An electron in a disc with a magnetic field: local-energy bounds

In effective atomic units, H = ½(−i∇ + A)² acts in the 2D continuum region r < 3, with ψ = 0 at r = 3. The vector potential A_φ = 0.125r describes a uniform field B = 0.25. States go as e^(imφ). Bound E, the second level with m = −1, from both sides. Levels are counted within that sector.

Bounds, including intermediate ones, are rounded outwards (lower ones down, upper ones up). Gaps and shortfalls come from the printed numbers.

Here ½(m/r + A_φ)² = 0.5/r² − 0.125 + 0.0078125r². Since −0.125 + 0.0078125r² ≥ −0.125, and the second level without it is at least 2.734, E ≥ 2.609.

Put r = 3x and write the radial function as r f(x). On 0 < x < 1,
  Hf = [−64x f″ − 192f′ − (144x − 81x³)f]/(1152x).
The boundary condition is f(1) = 0. Any such f with one simple node and a bounded local energy e = Hf/f is the second eigenfunction of H − e, with eigenvalue 0, so E lies between the extremes of e. The node is put at x = 6/11. For e to stay finite, f needs f′(0) = 0, f″(1) = −3f′(1) and f″(6/11) = −(11/2)f′(6/11).

The simplest choice is f = 11124 − 115065x² + 199580x³ − 115835x⁴ + 20196x⁵ = (1 − x)(6 − 11x)(1854 + 5253x − 7693x² + 1836x³). Then e = (3183968 − 1623024x + 419322x² + 53703x³ − 207711x⁴ + 49572x⁵)/(711936 + 2017152x − 2954112x² + 705024x³), which is least near x = 0.53 and greatest at x = 0, so 2.30 ≤ E ≤ 4.48.

Degree 6 allows:
  f = (1 − x)(6 − 11x)(72 + 204x + 74x² − 663x³ + 363x⁴) = 432 − 2232x² − 2992x³ + 14263x⁴ − 13464x⁵ + 3993x⁶,
  f′ = −4464x − 8976x² + 57052x³ − 67320x⁴ + 23958x⁵,
  f″ = −4464 − 17952x + 171156x² − 269280x³ + 119790x⁴,
  1152x·Hf = 1080576x + 2872320x² − 21551568x³ + 30590208x⁴ − 14501160x⁵ + 1696464x⁶ + 580311x⁷ − 1090584x⁸ + 323433x⁹,
  e = (60032 + 329664x − 373320x² + 37332x³ − 15426x⁴ − 17901x⁵ + 9801x⁶)/(27648 + 78336x + 28416x² − 254592x³ + 139392x⁴).
Expand both polynomials in x^j(1 − x)^(6 − j):
j | numerator | denominator | ratio
0 | 60032 | 27648 | 2.17
1 | 689856 | 244224 | 2.82
2 | 2175480 | 834816 | 2.61
3 | 3041332 | 1195392 | 2.54
4 | 2053770 | 744192 | 2.76
5 | 578475 | 186240 | 3.11
6 | 30182 | 19200 | 1.57
The denominators are positive, so f has no other zero and e is a weighted mean of the ratios. Rows 6 and 5 prove 1.57 ≤ E ≤ 3.11. Subdivision sharpens that to 1.57 ≤ E ≤ 2.71, with e least at x = 1.

Degree 8 does better:
  f = (1 − x)(6 − 11x)(630 + 1785x + 13x² − 3317x³ − 1430x⁴ + 4419x⁵ − 1650x⁶) = 3780 − 23337x² − 488x³ + 47952x⁴ + 14337x⁵ − 100753x⁶ + 76659x⁷ − 18150x⁸,
  f′ = −46674x − 1464x² + 191808x³ + 71685x⁴ − 604518x⁵ + 536613x⁶ − 145200x⁷,
  f″ = −46674 − 2928x + 575424x² + 286740x³ − 3022590x⁴ + 3219678x⁵ − 1016400x⁶,
  1152x·Hf = 11404224x + 468480x² − 69987564x³ − 32044608x⁴ + 300717831x⁵ − 311193144x⁶ + 111320544x⁷ − 9877599x⁸ − 5547393x⁹ + 6209379x¹⁰ − 1470150x¹¹,
  e = (633568 + 1821136x + 110146x² − 4806925x³ + 2884991x⁴ − 301671x⁵ + 40590x⁶ + 119313x⁷ − 44550x⁸)/(241920 + 685440x + 4992x² − 1273728x³ − 549120x⁴ + 1696896x⁵ − 633600x⁶).
Expand both polynomials in x^j(1 − x)^(8 − j):
j | numerator | denominator | ratio
0 | 633568 | 241920 | 2.6189
1 | 6889680 | 2620800 | 2.6288
2 | 30598002 | 11576832 | 2.6430
3 | 69577615 | 26697984 | 2.6061
4 | 88592076 | 34081920 | 2.5994
5 | 64591531 | 24400896 | 2.6471
6 | 26012223 | 9667968 | 2.6906
7 | 5278191 | 2021760 | 2.6107
8 | 456598 | 172800 | 2.6423
Rows 4 and 6, rounded outwards, prove 2.5993 ≤ E ≤ 2.6906. Subdivision sharpens that to 2.6189 ≤ E ≤ 2.6470, with e least at x = 0.

The next level in the sector is Δ ≈ 3.02 higher. Polynomials that share a numerical solution's node, near x = 0.5445, are fitted to flatten e about its energy. Checked exactly, they give:
degree | lower | upper | gap/Δ | seconds
7 | 2.56 | 2.71 | 0.050 | 0.01
9 | 2.6284 | 2.6362 | 0.0026 | 0.02
11 | 2.63271 | 2.63292 | 7.0e-5 | 0.02
13 | 2.6328145 | 2.6328186 | 1.4e-6 | 0.04
16 | 2.6328166557 | 2.6328166603 | 1.5e-9 | 0.05

At E ≈ 2.633 the eigenfunction's series begins 1 − 6.21x² + 12.9x⁴, and f/3780 begins 1 − 6.17x² − 0.129x³ + 12.7x⁴ + 3.79x⁵. The printed f of degree 8 has ⟨r⟩ ≈ 1.559, against 1.562 for the eigenfunction (both uncertified). Its bounds are 0.0093 Δ apart, while its mean energy is only 7.8e-6 Δ below E (from unrounded values). With the node held at 6/11, the fit of degree 16 gives only 2.619 ≤ E ≤ 2.648, a gap of 0.0096 Δ. The comparison bound falls short of the best upper bound by 0.0079 Δ (potential's minimum).

Local-energy bounds on the same level with ∂ψ/∂r = −σψ at r = 3:
σ | lower | upper
0 | 1.4793 | 1.4794
0.3 | 1.5832 | 1.5833
3 | 2.1573 | 2.1574
∞ (ψ = 0) | 2.6328 | 2.6329